Casimir bounds for Mn₁₆ as a 16-site fragment of the triangular lattice

All 16 sites are Mn²⁺ (s = 5/2). H = Σ J Sᵢ·Sⱼ over 25 bonds (model values, cm⁻¹):
J = 1 on the path 3–4–…–7, the path 10–11–…–14, 1–3, 1–4, 2–6, 2–7, 4–8, 5–8, 5–9, 6–9, 8–9, 8–11, 8–12, 9–12, 9–13, 10–15, 11–15, 13–16, 14–16
Bound E₀, the lowest of its 2.8×10¹² energies, by splitting H into solvable pieces.

Bounds, including those in the coupled state's steps, are rounded outwards (lower ones down, upper ones up). Gaps, the slack and its shares come from the printed numbers.

If H is a sum of pieces, E₀ is at least the sum of their lowest eigenvalues. S(A) sums the spins on the sites A, so S(A)² = Σ s(s+1) + 2Σ Sᵢ·Sⱼ. Two such spins of sizes a and b, coupled to c (written a ⊗ b → c), have S(A)·S(B) = [c(c+1) − a(a+1) − b(b+1)]/2. Images are under the 64 symmetries generated by (2 7), (10 15), (14 16), (1 2)(3 7)(4 6)(8 9)(10 14)(11 13)(15 16) and (1 10)(2 14)(3 15)(4 11)(5 12)(6 13)(7 16).

Minimizing each bond, E₀ ≥ −25×(5/2)×(5/2 + 1) = −218.75. That would need S₈·S(4,5,9,11,12) = −5×8.75 = −43.75, below its minimum −33.75.

A star is a site with some of its neighbours. A linear program shares the couplings among stars:
  0.5 S₈·S(4,5,9,11,12) ≥ −0.5×(5/2)×(25/2 + 1) = −16.875; likewise S₉·S(5,6,8,12,13)
  0.5 S₄·S(1,3,5,8) ≥ −0.5×(5/2)×(10 + 1) = −13.75; likewise S₆·S(2,5,7,9), S₁₁·S(8,10,12,15) and S₁₃·S(9,12,14,16)
  0.5 S₅·S(4,6,8,9) ≥ −0.5×(5/2)×(10 + 1) = −13.75; likewise S₁₂·S(8,9,11,13)
  0.5 S₁·S(3,4) ≥ −0.5×(5/2)×(5 + 1) = −7.5 [8 images]
Pairs in several pieces get their full J: 2×0.5 = 1 on 1–3, 1–4, 4–5, 4–8, 5–8, 8–9 (and pairs equivalent by symmetry). So E₀ ≥ −2×16.875 − 4×13.75 − 2×13.75 − 8×7.5 = −176.25. No weights do better: ⟨Sᵢ·Sⱼ⟩ = −8.75 on 1–3; −6.25 on 1–4, 5–8, 8–9; −7.5 on 4–5, 4–8 (and images) obeys all such inequalities at this energy. But it makes S(1,3,4)² = 26.25 + 2×(−8.75 − 2×6.25) = −16.25, below its minimum 0.75.

Adding triangles:
  0.5 S(1,3,4)² ≥ 0.5×(1/2)×(3/2) = 0.375; likewise S(2,6,7)², S(10,11,15)² and S(13,14,16)²
  0.5 S(4,5,8)² ≥ 0.5×(1/2)×(3/2) = 0.375; likewise S(5,6,9)², S(8,11,12)² and S(9,12,13)²
  S₈·S₉ ≥ −(5/2)×(5/2 + 1) = −8.75
Subtract the squares' s(s+1) terms, 12×8.75 = 105. So E₀ ≥ 4×0.375 + 4×0.375 − 8.75 − 105 = −110.75. Bicliques such as S(4,9)·S(5,8) gain nothing.

S(A)², S(B)² and S(A)·S(B) commute, so mixed pieces are solvable too, bonded or not:
  (1/2) S₈·S(4,5,9,11,12) + (57/500) S(4,5,9,11,12)² is least at 5/2 ⊗ 9/2 → 2: (1/2)×(−55/4) + (57/500)×(99/4) = −8107/2000 [2 images]
  −(29/250) S(1,3)·S(4,5,8) + (17/1000) S(1,3)² + (117/1000) S(4,5,8)² is least at 1 ⊗ 1/2 → 3/2: −(29/250)×(1/2) + (17/1000)×2 + (117/1000)×(3/4) = 51/800 [4 images]
  (133/500) S₄·S(1,3,5,8) + (29/500) S(1,3,5,8)² is least at 5/2 ⊗ 5 → 5/2: (133/500)×(−15) + (29/500)×30 = −9/4 [4 images]
  −(57/500) S(4,5)·S(9,11,12) + (59/500) S(4,5)² + (9/500) S(9,11,12)² is least at 3 ⊗ 15/2 → 21/2: −(57/500)×(45/2) + (59/500)×12 + (9/500)×(255/4) = −3/2000 [4 images]
  (17/40) S(1,3,4)² ≥ (17/40)×(1/2)×(3/2) = 51/160; likewise S(2,6,7)², S(10,11,15)² and S(13,14,16)²
  −(3/20) S₄·S₉ ≥ −(3/20)×(5/2)×(5/2) = −15/16; likewise S₆·S₈, S₈·S₁₃ and S₉·S₁₁
Pairs in several pieces get their full J: 17/20 + 29/250 + 17/500 = 1 on 1–3; 17/20 + 133/500 − 29/250 = 1 on 1–4; 29/250 − 29/250 = 0 on 1–5, 1–8; 133/500 + 59/250 + 117/500 + 57/250 + 9/250 = 1 on 4–5; 1/2 + 133/500 + 117/500 = 1 on 4–8; 57/250 + 9/250 − 57/500 − 3/20 = 0 on 4–9; 57/250 − 2×57/500 = 0 on 4–11, 4–12; 1/2 + 117/500 + 57/250 + 29/250 + 9/250 − 57/500 = 1 on 5–8; 2×57/250 − 4×57/500 = 0 on 5–12; 2×1/2 = 1 on 8–9 (and pairs equivalent by symmetry). Subtract the squares' s(s+1) terms, (2467/250)×(35/4) = 17269/200. So E₀ ≥ −2×8107/2000 + 4×51/800 − 4×9/4 − 4×3/2000 + 4×51/160 − 4×15/16 − 17269/200 = −52839/500.

Any state's mean energy bounds E₀ from above. A collinear state with 2, 3, 5, 8, 10, 13 down frustrates 1–4, 5–8, 6–7, 6–9, 9–12, 11–12, 11–15, 14–16 and gives −17×6.25 + 8×6.25 = −56.25. In a coupled state Sᵢ acts as gᵢS(A) (projection theorem), with g = 1 at first. Joining A to B adds the energy K times the product S(A)·S(B), where K = Σ J gᵢgⱼ over the bonds between them:
  Align S(5,12) to 5: g = 1/2.
  Align S(6,13) to 5: g = 1/2.
  S₂ with S₇, 5/2 ⊗ 5/2 → 2: product (6 − 8.75 − 8.75)/2 = −5.75, K = 1, energy −5.75; g scales by 1/2 and 1/2.
  S₁₀ with S₁₅, 5/2 ⊗ 5/2 → 1: product (2 − 8.75 − 8.75)/2 = −7.75, K = 1, energy −7.75; g scales by 1/2 and 1/2.
  S(10,15) with S₁₁, 1 ⊗ 5/2 → 3/2: product (3.75 − 2 − 8.75)/2 = −3.5, K = 2×1×(1/2) = 1, energy −3.5; g scales by (2 − 3.5)/3.75 = −2/5 and 7/5.
  S₉ with S(10,11,15), 5/2 ⊗ 3/2 → 4: product (20 − 8.75 − 3.75)/2 = 3.75, K = 0, energy 0; g scales by (8.75 + 3.75)/20 = 5/8 and 3/8.
  S₁₄ with S₁₆, 5/2 ⊗ 5/2 → 2: product (6 − 8.75 − 8.75)/2 = −5.75, K = 1, energy −5.75; g scales by 1/2 and 1/2.
  S₁ with S₃, 5/2 ⊗ 5/2 → 1: product (2 − 8.75 − 8.75)/2 = −7.75, K = 1, energy −7.75; g scales by 1/2 and 1/2.
  S(2,7) with S(14,16), 2 ⊗ 2 → 4: product (20 − 6 − 6)/2 = 4, K = 0, energy 0; g scales by 1/2 and 1/2.
  S(1,3) with S₄, 1 ⊗ 5/2 → 3/2: product (3.75 − 2 − 8.75)/2 = −3.5, K = 2×1×(1/2) = 1, energy −3.5; g scales by (2 − 3.5)/3.75 = −2/5 and 7/5.
  S(1,3,4) with S(9,10,11,15), 3/2 ⊗ 4 → 11/2: product (35.75 − 3.75 − 20)/2 = 6, K = 0, energy 0; g scales by (3.75 + 6)/35.75 = 3/11 and 8/11.
  S(1,3,4,9,10,11,15) with S(5,12), 11/2 ⊗ 5 → 11/2: product (35.75 − 35.75 − 30)/2 = −15, K = 2×1×(21/55)×(1/2) + 2×1×(5/11)×(1/2) = 46/55, energy −138/11; g scales by (35.75 − 15)/35.75 = 83/143 and 60/143.
  S(1,3,4,5,9,10,11,12,15) with S₈, 11/2 ⊗ 5/2 → 3: product (12 − 35.75 − 8.75)/2 = −16.25, K = 2×1×(1743/7865) + 2×1×(30/143) + 1×(415/1573) = 8861/7865, energy −8861/484; g scales by (35.75 − 16.25)/12 = 13/8 and −5/8.
  S(1,3,4,5,8…12,15) with S(2,7,14,16), 3 ⊗ 4 → 7: product (56 − 12 − 20)/2 = 12, K = 0, energy 0; g scales by (12 + 12)/56 = 3/7 and 4/7.
  S(1…5,7…12,14,15,16) with S(6,13), 7 ⊗ 5 → 2: product (6 − 56 − 30)/2 = −40, K = 4×1×(1/7)×(1/2) + 2×1×(45/308)×(1/2) + 2×1×(1245/6776)×(1/2) = 4171/6776, energy < −24.622.
So E₀ ≤ −2×5.75 − 2×7.75 − 2×3.5 − 138/11 − 8861/484 − 24.622 < −89.475, with S = 2.

method | certified E₀ | relative gap to −96.005
25 bonds | ≥ −218.750 | 128%
+ 126 stars | ≥ −176.250 | 84%
+ 10 triangles | ≥ −110.750 | 15%
+ 5 bicliques | ≥ −110.750 | 15%
22 pieces as above | ≥ −105.678 | 10%
best mixed pieces found on pairs, ≤ 6 connected sites, stars or bicliques (0.2 s) | ≥ −104.993 | 9.4%
SDP, ⟨O†O⟩ ≥ 0 for O linear in the spins (22 moments, <0.1 s) | ≥ −111.823 | 16%
SDP, O quadratic (752 moments, 1 s) | ≥ −97.649 | 1.7%
collinear | ≤ −56.250 | 41%
coupled | ≤ −89.475 | 6.8%
matrix-product state (80 multiplets kept, S = 2, 14 s) | ≤ −96.005 | 0

Uncertified ⟨Sᵢ·Sⱼ⟩, averaged over images, in the matrix-product state (coupled state in brackets): −5.75 (−6.75) on 1–3, −3.13 (−2.30) on 1–4, −4.77 (−2.89) on 4–5, −4.00 (−3.64) on 4–8, −1.69 (−3.41) on 5–8, −6.09 (−4.29) on 8–9. The last split's slack, −96.005 + 105.678 = 9.673, divides among its pieces by how far their means in that state (from unrounded correlations) exceed their minima:
piece | mean | minimum | share with images
−0.116 S(1,3)·S(4,5,8) + 0.017 S(1,3)² + 0.117 S(4,5,8)² | 0.75 | 51/800 | 28%
0.425 S(1,3,4)² | 0.94 | 51/160 | 26%
−0.114 S(4,5)·S(9,11,12) + 0.118 S(4,5)² + 0.018 S(9,11,12)² | 0.55 | −0.0015 | 23%
0.5 S₈·S(4,5,9,11,12) + 0.114 S(4,5,9,11,12)² | −3.57 | −4.0535 | 10%
−0.15 S₄·S₉ | −0.74 | −0.9375 | 8%
0.266 S₄·S(1,3,5,8) + 0.058 S(1,3,5,8)² | −2.13 | −2.25 | 5%